An electron around a charged core in a ring with a Robin wall: local-energy bounds

In effective atomic units, H = −½∇² + 1/r acts in the 2D continuum region 2 < r < 8, with ∂ψ/∂r = ½ψ at r = 2 and ψ = 0 at r = 8. States go as e^(imφ). Bound E, the lowest level with m = 0, from both sides. Levels are counted within that sector.

Bounds, including intermediate ones, are rounded outwards (lower ones down, upper ones up). Gaps and shortfalls come from the printed numbers.

Since 1/r ≥ 0.125, and the lowest level without it is at least 0.0868, E ≥ 0.2118.

Put r = 2 + 6x and write the radial function as f(x). On 0 < x < 1,
  Hf = [−(1 + 3x)f″ − 3f′ + 36f]/(72 + 216x).
The boundary conditions are f′(0) = 3f(0) and f(1) = 0. If f > 0 inside, E lies between the extremes of the local energy e = Hf/f (Barta). For e to stay finite, f needs f″(1) = −(3/4)f′(1).

For f = a₀ + a₁x + a₂x² + a₃x³ that means 3a₀ − a₁ = 0, a₀ + a₁ + a₂ + a₃ = 0 and 3a₁ + 14a₂ + 33a₃ = 0, so f = 19 + 57x − 123x² + 47x³ = (1 − x)(19 + 76x − 47x²). Then e = (253 + 1335x − 564x²)/(456 + 3192x + 4344x² − 3384x³), which is least at x = 1 and greatest at x = 0, so 2/9 ≤ E ≤ 253/456.

Degree 4 allows:
  f = (1 − x)(2 + 8x + 5x² − 7x³) = 2 + 6x − 3x² − 12x³ + 7x⁴,
  f′ = 6 − 6x − 36x² + 28x³,
  f″ = −6 − 72x + 84x²,
  (72 + 216x)·Hf = 60 + 324x + 132x² − 768x³ + 252x⁴,
  e = (5 + 32x + 43x² − 21x³)/(12 + 84x + 174x² + 48x³ − 126x⁴).
Expand both polynomials in x^j(1 − x)^(4 − j):
j | numerator | denominator | ratio
0 | 5 | 12 | 0.417
1 | 52 | 132 | 0.394
2 | 169 | 498 | 0.339
3 | 181 | 696 | 0.260
4 | 59 | 192 | 0.307
The denominators are positive, so f has no other zero and e is a weighted mean of the ratios. Rows 3 and 0 prove 0.260 ≤ E ≤ 0.417.

Degree 6 does better:
  f = (1 − x)(3 + 12x + 18x² − 5x³ − 21x⁴ + 9x⁵) = 3 + 9x + 6x² − 23x³ − 16x⁴ + 30x⁵ − 9x⁶,
  f′ = 9 + 12x − 69x² − 64x³ + 150x⁴ − 54x⁵,
  f″ = 12 − 138x − 192x² + 600x³ − 270x⁴,
  (72 + 216x)·Hf = 69 + 390x + 1029x² − 660x³ − 2556x⁴ + 2052x⁵ − 324x⁶,
  e = (23 + 153x + 496x² + 276x³ − 576x⁴ + 108x⁵)/(72 + 504x + 1296x² + 1176x³ − 864x⁴ − 1296x⁵ + 648x⁶).
Expand both polynomials in x^j(1 − x)^(6 − j):
j | numerator | denominator | ratio
0 | 23 | 72 | 0.3194
1 | 291 | 936 | 0.3109
2 | 1606 | 4896 | 0.3280
3 | 4250 | 12840 | 0.3310
4 | 5103 | 16560 | 0.3082
5 | 2671 | 8640 | 0.3091
6 | 480 | 1536 | 0.3125
Rows 4 and 3, rounded outwards, prove 0.3081 ≤ E ≤ 0.3310. Subdivision sharpens that to 0.3108 ≤ E ≤ 0.3224, with e least near x = 0.84.

The next level in the sector is Δ ≈ 0.335 higher. Polynomials fitted to flatten e about a numerical solution's energy, checked exactly, give:
degree | lower | upper | gap/Δ | seconds
5 | 0.304 | 0.336 | 0.096 | 0.008
7 | 0.3159 | 0.3180 | 0.0063 | 0.01
9 | 0.31682 | 0.31699 | 5.1e-4 | 0.01
11 | 0.316890 | 0.316918 | 8.4e-5 | 0.02
14 | 0.3169031 | 0.3169046 | 4.5e-6 | 0.02
17 | 0.316903822 | 0.316903895 | 2.2e-7 | 0.04

At E ≈ 0.316904 the eigenfunction's series begins 1 + 3x + 2.09x² − 9x³ + 5.43x⁴ − 26.1x⁵, and f/3 begins 1 + 3x + 2x² − 7.67x³ − 5.33x⁴ + 10x⁵. The printed f of degree 6 has ⟨r⟩ ≈ 4.921, against 4.945 for the eigenfunction (both uncertified). Its bounds are 0.035 Δ apart, while its mean energy is only 1.1e-4 Δ above E (from unrounded values). The comparison bound falls short of the best upper bound by 0.31 Δ (potential's minimum).

The sector's lowest level of H + g/r is concave in g, with slope ⟨1/r⟩. Local-energy bounds put it above 0.33846 at g = 0.1, above 0.29511 at g = −0.1 and below 0.31691 at g = 0. The two chords give 0.2155 ≤ ⟨1/r⟩ ≤ 0.2180.